BC¹⁰⁺ at a bond length of 0.4, 4pσ state: a lower bound for an excited state, by cutting at its nodes

An electron moves around two fixed nuclei on the z axis: A, of charge 6, at z = −0.2, and B, of charge 5, at z = 0.2. Its distances are a from A and b from B. In atomic units, without the constant Coulomb energy between A and B,
  H = −∇²/2 + V, with V = −6/a − 5/b.
Use the prolate spheroidal coordinates λ = 5(a + b)/2 and μ = 5(a − b)/2, and let p = λ² − μ², so that λ ≥ 1, −1 ≤ μ ≤ 1 and V = 5μ/p − 55λ/p. The eigenfunctions with angular momentum 0 about the axis can be taken to be a function of λ times a function of μ. E is the energy of the one with two nodes in λ and one node in μ, named here by its united-atom limit. Numerically, E ≈ −4.14313 (computed). The task is to prove E ≥ −4.15 without a basis set.

On functions of λ and μ, 0.08p(H + 4.15) acts as the sum of
  L = −(λ² − 1)∂²/∂λ² − 2λ∂/∂λ + 0.332λ² − 4.4λ and
  M = −(1 − μ²)∂²/∂μ² + 2μ∂/∂μ + 0.4μ − 0.332μ².
Let F be L's eigenvalue with two nodes, and G be M's with one node. If −4.15 is replaced by a higher energy, F + G falls, because p > 0, and it vanishes at E. So the claim is that F + G ≥ 0. Numerically F ≈ −1.8055 and G ≈ 1.8181, so the two lower bounds can afford to lose 0.0126 between them.

To bound an eigenvalue with n nodes, cut the range at any n points. Vanishing there is n conditions, so by the min–max principle the eigenvalue is at least the lowest of the pieces' own lowest eigenvalues, for functions that vanish at the cuts. Nothing is lost if the cuts are at the true nodes. By Barta's inequality, a piece's lowest eigenvalue is at least the infimum of w = Lφ/φ, or Mφ/φ, for any smooth φ that is positive inside it. Take φ to be exp(−S) times a factor that vanishes at the cuts, with separate coefficients in S on each piece. Each round works on one variable, and first tries moving its cuts, if any are free to move. If there are none, or that wins back too little of the loss, it adds a term instead. The terms to try are drawn at random from a short list, with some constants sized from the computed mean of λ on its outermost piece. They are judged by the total over the pieces, since moving the cuts can share out a gain. Optimized values are only computed. The losses come from the printed numbers, as does the final percentage, which is rounded up.

A hydrogen-like 4p orbital with this energy has its radial nodes at r ≈ 0.480 and 1.26. At that distance from the axis in the midplane, λ = √(1 + 25r²), so first cut at λ = 2.6 and 6.4.
On 1 ≤ λ ≤ 2.6, with φ = (2.6 − λ) exp(−αλ),
  w = −α²(λ² − 1) + (2α − 4.4)λ + 0.332λ² − 2α(λ² − 1)/(2.6 − λ) + 2λ/(2.6 − λ).
The best choice is α ≈ 0.183, for which inf w ≈ −3.04.
On 2.6 ≤ λ ≤ 6.4, with φ = (6.4 − λ)(λ − 2.6) exp(−αλ),
  w = −α²(λ² − 1) + (2α − 4.4)λ + 0.332λ² − (2 + 18λ − 6λ²)/((6.4 − λ)(λ − 2.6)) + 2α(9 − 2λ)(λ² − 1)/((6.4 − λ)(λ − 2.6)).
The best choice is α ≈ 0.358, for which inf w ≈ −1.71.
On λ ≥ 6.4, with φ = (λ − 6.4) exp(−αλ),
  w = −α²(λ² − 1) + (2α − 4.4)λ + 0.332λ² + 2α(λ² − 1)/(λ − 6.4) − 2λ/(λ − 6.4).
The best choice is α ≈ 0.363, for which inf w ≈ −2.19.

First cut μ at the node of the united atom's spherical harmonic, μ = 0.
On −1 ≤ μ ≤ 0, with φ = −μ exp(−αμ),
  w = 2α(1 − μ²)/μ + 2 − α²(1 − μ²) + (0.4 − 2α)μ − 0.332μ².
The best choice is α ≈ 0.000, for which inf w ≈ 1.27.
On 0 ≤ μ ≤ 1, with φ = μ exp(−αμ),
  w = 2α(1 − μ²)/μ + 2 − α²(1 − μ²) + (0.4 − 2α)μ − 0.332μ².
The best choice is α ≈ 0.0015, for which inf w ≈ 2.07.

Round 1. The bounds lose 1.2 on F and 0.55 on G, so work on F. The lowest piece is 1 ≤ λ ≤ 2.6. A piece's level rises as it shrinks, so adjust the cuts numerically, towards equal bounds. Rounded, the new cuts are at λ = 2.41 and 6.3, and inf w on the pieces is −2.58, −2.61 and −2.57.

Round 2. The bounds lose 0.80 on F and 0.55 on G, so work on F. An attempt to move the cuts gains little. The piece whose bound is furthest below its own computed level is λ ≥ 6.3, where the best S is about 0.364λ, for which w is 69.84, 3.84, −2.52, 5.81 and 61.83 at λ = 6.5, 7.6, 9.8, 15.2 and 26. Try another term in S:
  term | inf w on each piece
  λ³ | −2.41, −2.31, −2.57
  ln(1 + λ) | −2.30, −2.03, −0.63
  λ² | −2.36, −2.22, −2.57
  1/(1 + λ) | −2.33, −2.03, 0.05
On the unbounded piece, λ² or λ³ would send w to −∞, so neither is ever used there, and the last entry in such a row is just the old bound.
Keep 1/(1 + λ), which has the highest total, so that S = αλ + β/(1 + λ).

Round 3. The bounds lose 0.52 on F and 0.55 on G, so work on G. The lowest piece is −1 ≤ μ ≤ 0. A piece's level rises as it shrinks, so adjust the cut numerically, towards equal bounds. Rounded, the new cut is at μ = −0.1, and inf w on the pieces is 1.692 and 1.684.

Round 4. The bounds lose 0.52 on F and 0.13 on G, so work on F. The lowest piece is 1 ≤ λ ≤ 2.41. A piece's level rises as it shrinks, so adjust the cuts numerically, towards equal bounds. Rounded, the new cuts are at λ = 2.221 and 5.863, and inf w on the pieces is −1.865, −1.870 and −1.867.

Round 5. The bounds lose 0.065 on F and 0.13 on G, so work on G. An attempt to move the cut gains little. The piece whose bound is furthest below its own computed level is −0.1 ≤ μ ≤ 1, where the best S is about 0.1011μ, for which w is 2.01, 2.00, 1.93, 1.85 and 1.75 at μ = 0, 0.2, 0.5, 0.7 and 0.9. Try another term in S:
  term | inf w on each piece
  μ⁶ | 1.760, 1.759
  1/(2 + μ) | 1.786, 1.816
  1/(2 − μ) | 1.802, 1.799
  μ⁴ | 1.778, 1.782
Keep 1/(2 + μ), which has the highest total, so that S = αμ + β/(2 + μ).

Round 6. The bounds lose 0.065 on F and 0.032 on G, so work on F. An attempt to move the cuts gains little. The piece whose bound is furthest below its own computed level is λ ≥ 5.863, where the best S is about 0.49125λ + 14.85/(1 + λ), for which w is −1.835, −1.765, −1.834, −0.868 and 13.700 at λ = 6, 7.1, 9.3, 14.8 and 25.5. Try another term in S:
  term | inf w on each piece
  1/(10 + λ) | −1.843, −1.773, −1.759
  λ³ | −1.844, −1.799, −1.867
  1/λ | −1.848, −1.781, −1.782
Keep 1/(10 + λ), which has the highest total, so that S = αλ + β/(1 + λ) + γ/(10 + λ).

Round 7. The bounds lose 0.038 on F and 0.032 on G, so work on F. The lowest piece is 1 ≤ λ ≤ 2.221. A piece's level rises as it shrinks, so adjust the cuts numerically, towards equal bounds. Rounded, the new cuts are at λ = 2.21 and 5.85, and inf w on the pieces is −1.8134, −1.8118 and −1.8114.

Round 8. The bounds lose 0.0079 on F and 0.032 on G, so work on G. The lowest piece is −1 ≤ μ ≤ −0.1. A piece's level rises as it shrinks, so adjust the cut numerically, towards equal bounds. Rounded, the new cut is at μ = −0.105, and inf w on the pieces is 1.8052 and 1.8038.

Round 9. The bounds lose 0.0079 on F and 0.014 on G, so work on G. An attempt to move the cut gains little. The piece whose bound is furthest below its own computed level is −1 ≤ μ ≤ −0.105, where the best S is about 0.0822μ − 0.086/(2 + μ), for which w is 1.822, 1.810, 1.851, 1.894 and 1.926 at μ = −0.96, −0.76, −0.55, −0.36 and −0.18. Try another term in S:
  term | inf w on each piece
  ln(2 + μ) | 1.8217, 1.8123
  μ² | 1.8240, 1.8137
  ln(2 − μ) | 1.8235, 1.8120
  μ³ | 1.8135, 1.8129
Keep μ², which has the highest total, so that S = αμ + β/(2 + μ) + γμ².

Round 10. The bounds lose 0.0079 on F and 0.0044 on G, so work on F. An attempt to move the cuts gains little. The piece whose bound is furthest below its own computed level is λ ≥ 5.85, where the best S is about 0.5298712λ + 11.33/(1 + λ) + 26/(10 + λ), for which w is 1.2867, −1.7816, −1.7959, −1.7122 and 2.4986 at λ = 6, 7.1, 9.3, 14.8 and 25.5. Try another term in S:
  term | inf w on each piece
  ln(1 + λ) | −1.8127, −1.8054, −1.8071
  1/λ | −1.8128, −1.8058, −1.7853
  ln(λ) | −1.8128, −1.8066, −1.8053
Keep 1/λ, which has the highest total, so that S = αλ + β/(1 + λ) + γ/(10 + λ) + δ/λ.

Round 11. The bounds lose 0.0073 on F and 0.0044 on G, so work on F. The lowest piece is 1 ≤ λ ≤ 2.21. A piece's level rises as it shrinks, so adjust the cuts numerically, towards equal bounds. Rounded, the new cuts are at λ = 2.2075 and 5.8449, and inf w on the pieces is −1.8060, −1.8059 and −1.8060.

The bounds are now about −1.8060 and 1.8137, whose sum is safely positive. So it is enough to prove F ≥ −1.81 and G ≥ 1.81. On each piece, try subsets of the terms, and keep the fewest that leave room for rounding. Round their coefficients one at a time, optimizing the rest again. With these rounded coefficients, each piece's inequality is one for a polynomial on an interval, and is proved by Bernstein subdivision:
  1 ≤ λ ≤ 2.2075: φ = (2.2075 − λ) exp(−S) with S = 1.299λ + 0.68/(1 + λ) + 100/(10 + λ) gives w ≥ −1.81
  2.2075 ≤ λ ≤ 5.8449: φ = (5.8449 − λ)(λ − 2.2075) exp(−S) with S = 0.5631λ + 1.79/(1 + λ) + 20/(10 + λ) − 0.2/λ gives w ≥ −1.81
  λ ≥ 5.8449: φ = (λ − 5.8449) exp(−S) with S = 0.54745λ − 11.82/(1 + λ) + 53.5/(10 + λ) + 14/λ gives w ≥ −1.81
  −1 ≤ μ ≤ −0.105: φ = (−0.105 − μ) exp(−S) with S = 0.099μ − 0.03μ² gives w ≥ 1.81
  −0.105 ≤ μ ≤ 1: φ = (0.105 + μ) exp(−S) with S = 0.1μ − 0.034μ² gives w ≥ 1.81
Hence F + G ≥ 0, and E ≥ −4.15, which is within 0.17% of the computed E.